Which solvable potential comes closest to a Martin-type power law for strangeonium?

In the continuum in three dimensions, H = −2∇² + V(r), in GeV and GeV⁻¹, for two quarks of mass 0.5, with V(r) = 7r^(1/10) − 8. With n radial nodes, bound the levels (n = 0, ℓ = 1), (n = 0, ℓ = 2), (n = 1, ℓ = 1) and (n = 2, ℓ = 0) by pointwise comparison with solvable potentials. Errors, in brackets, are relative to the kinetic energy.

Bounds are rounded outwards (lower ones down, upper ones up). Errors and the gap come from the printed numbers.

Let U be V plus the centrifugal term. If U − W ≥ c everywhere, min–max puts each level above c plus W's level, and U − W ≤ c puts it below. Each c is proved in interval arithmetic, for rounded parameters. Only some of the forms tried are listed. On each side the last is the best, leaving aside any that barely improves on a simpler one. Errors are measured from the middle of the node count's interval.

For n = 0, ℓ = 1, U = 7r^(1/10) − 8 + 4/r², and a validated node count gives 0.6203 < E < 0.6204, with a kinetic energy near 0.410.
- The Coulomb form, W = 2[s(s − 1)/r² − b/r], has the level 2[−b²/(2n + 2s)²]. With s = 2 and b = 1.8: W = 4/r² − 3.6/r and U − W ≥ 0.936, tightest at r ≈ 4.4. Adding 2[−(1.8/4)²] ≈ −0.4050 gives E ≥ 0.531 (22%).
- The Pöschl–Teller form, W = 2[α²s(s − 1)/sinh²(αr) − α²b(b + 1) sech²(αr)], has the level 2[−α²(b − s − 2n)²] if b > s + 2n. With α = 0.16, s = 1.72 and b = 4.4: W = 0.06340608/sinh²(0.16r) − 1.216512 sech²(0.16r) and U − W ≥ 0.9743, tightest at r ≈ 2.7 and 6.7. Adding 2[−(0.16·2.68)²] ≈ −0.3677 gives E ≥ 0.606 (3.5%).
- From below, the search found no gain from moving s away from 2 in the Coulomb form.
- The oscillator form, W = 2[s(s − 1)/r² + b²r²], has the level 2[b(4n + 2s + 1)]. With s = 2 and b = 0.082: W = 4/r² + 0.013448r² and U − W ≤ −0.1056, tightest at r ≈ 5.5. Adding 2[0.082·5] ≈ 0.8200 gives E ≤ 0.715 (23%).
- The trigonometric Rosen–Morse form, W = 2[s(s − 1)α²/sin²(αr) − bα cot(αr)], has the level 2[−b²/(2n + 2s)² + α²(n + s)²] inside a wall at π/α. With α = 0.16, s = 2.49 and b = 2.14: W = 0.18995712/sin²(0.16r) − 0.6848 cot(0.16r) and U − W ≤ 0.6824, tightest at r ≈ 2.9 and 6.8. Adding 2[0.3984² − (2.14/4.98)²] ≈ −0.0519 gives E ≤ 0.631 (2.6%).
- From above, the search found no gain from moving s away from 2 in the oscillator form.
The gap is 6.1%. This is how far the two best curves lie from U:
r | 1.9 | 3.3 | 5.1 | 7.3 | 9.9
probability inside r | 2% | 16% | 51% | 85% | 98%
Pöschl–Teller, below | 0.0431 | 0.0050 | 0.0072 | 0.0014 | 0.0471
trigonometric Rosen–Morse, above | 0.0475 | 0.0017 | 0.0039 | 0.0005 | 0.0370

For n = 0, ℓ = 2, U = 7r^(1/10) − 8 + 12/r², and a validated node count gives 0.92930 < E < 0.92931, with a kinetic energy near 0.425.
- Coulomb, with s = 3 and b = 2.77: W = 12/r² − 5.54/r and U − W ≥ 1.2931, tightest at r ≈ 6.6. Adding 2[−(2.77/6)²] ≈ −0.4263 gives E ≥ 0.866 (15%).
- Pöschl–Teller, with α = 0.11, s = 2.58 and b = 6.57: W = 0.09864888/sinh²(0.11r) − 1.20358458 sech²(0.11r) and U − W ≥ 1.30813, tightest at r ≈ 4.5 and 9.1. Adding 2[−(0.11·3.99)²] ≈ −0.38527 gives E ≥ 0.9228 (1.5%).
- Oscillator, with s = 3 and b = 0.0614: W = 12/r² + 0.00753992r² and U − W ≤ 0.1385, tightest at r ≈ 7.5. Adding 2[0.0614·7] ≈ 0.8596 gives E ≤ 0.999 (16%).
- Trigonometric Rosen–Morse, with α = 0.11, s = 3.69 and b = 3.27: W = 0.24021162/sin²(0.11r) − 0.7194 cot(0.11r) and U − W ≤ 0.99691, tightest at r ≈ 4.6 and 9.3. Adding 2[0.4059² − (3.27/7.38)²] ≈ −0.06315 gives E ≤ 0.9338 (1.1%).

For n = 1, ℓ = 1, U = 7r^(1/10) − 8 + 4/r², and a validated node count gives 1.0550 < E < 1.0551, with a kinetic energy near 0.431.
- Coulomb, with s = 2 and b = 2.77: W = 4/r² − 5.54/r and U − W ≥ 1.2931, tightest at r ≈ 6.6. Adding 2[−(2.77/6)²] ≈ −0.4263 gives E ≥ 0.866 (44%).
- Pöschl–Teller, with α = 0.12, s = 1.67 and b = 6.57: W = 0.03222432/sinh²(0.12r) − 1.43236512 sech²(0.12r) and U − W ≥ 1.2744, tightest at r ≈ 2.6 and 10. Adding 2[−(0.12·2.9)²] ≈ −0.2422 gives E ≥ 1.032 (5.3%).
- Oscillator, with s = 2 and b = 0.0482: W = 4/r² + 0.00464648r² and U − W ≤ 0.3485, tightest at r ≈ 9.7. Adding 2[0.0482·9] ≈ 0.8676 gives E ≤ 1.217 (38%).
- Trigonometric Rosen–Morse, with α = 0.12, s = 2.66 and b = 2.71: W = 0.12716928/sin²(0.12r) − 0.6504 cot(0.12r) and U − W ≤ 0.9619, tightest at r ≈ 2.8 and 11. Adding 2[0.4392² − (2.71/7.32)²] ≈ 0.1117 gives E ≤ 1.074 (4.4%).

For n = 2, ℓ = 0, U = 7r^(1/10) − 8, and a validated node count gives 1.1814 < E < 1.1815, with a kinetic energy near 0.437.
- Pöschl–Teller, with α = 0.14, s = 0.8 and b = 6.56: W = −0.006272/sinh²(0.14r) − 1.94406912 sech²(0.14r) and U − W ≥ 1.2242, tightest at r ≈ 1.0 and 11. Adding 2[−(0.14·1.76)²] ≈ −0.1214 gives E ≥ 1.102 (18%).
- Oscillator, with s = 1 and b = 0.0411: W = 0.00337842r² and U − W ≤ 0.4898, tightest at r ≈ 12. Adding 2[0.0411·11] ≈ 0.9042 gives E ≤ 1.394 (49%).
- Trigonometric Rosen–Morse, with α = 0.13, s = 1.71 and b = 2.08: W = 0.04103658/sin²(0.13r) − 0.5408 cot(0.13r) and U − W ≤ 0.9409, tightest at r ≈ 1.6 and 13. Adding 2[0.4823² − (2.08/7.42)²] ≈ 0.3081 gives E ≤ 1.249 (15%).

By these comparisons, the step from (n = 0, ℓ = 2) up to (n = 1, ℓ = 1) is between 0.098 and 0.152, which proves their order.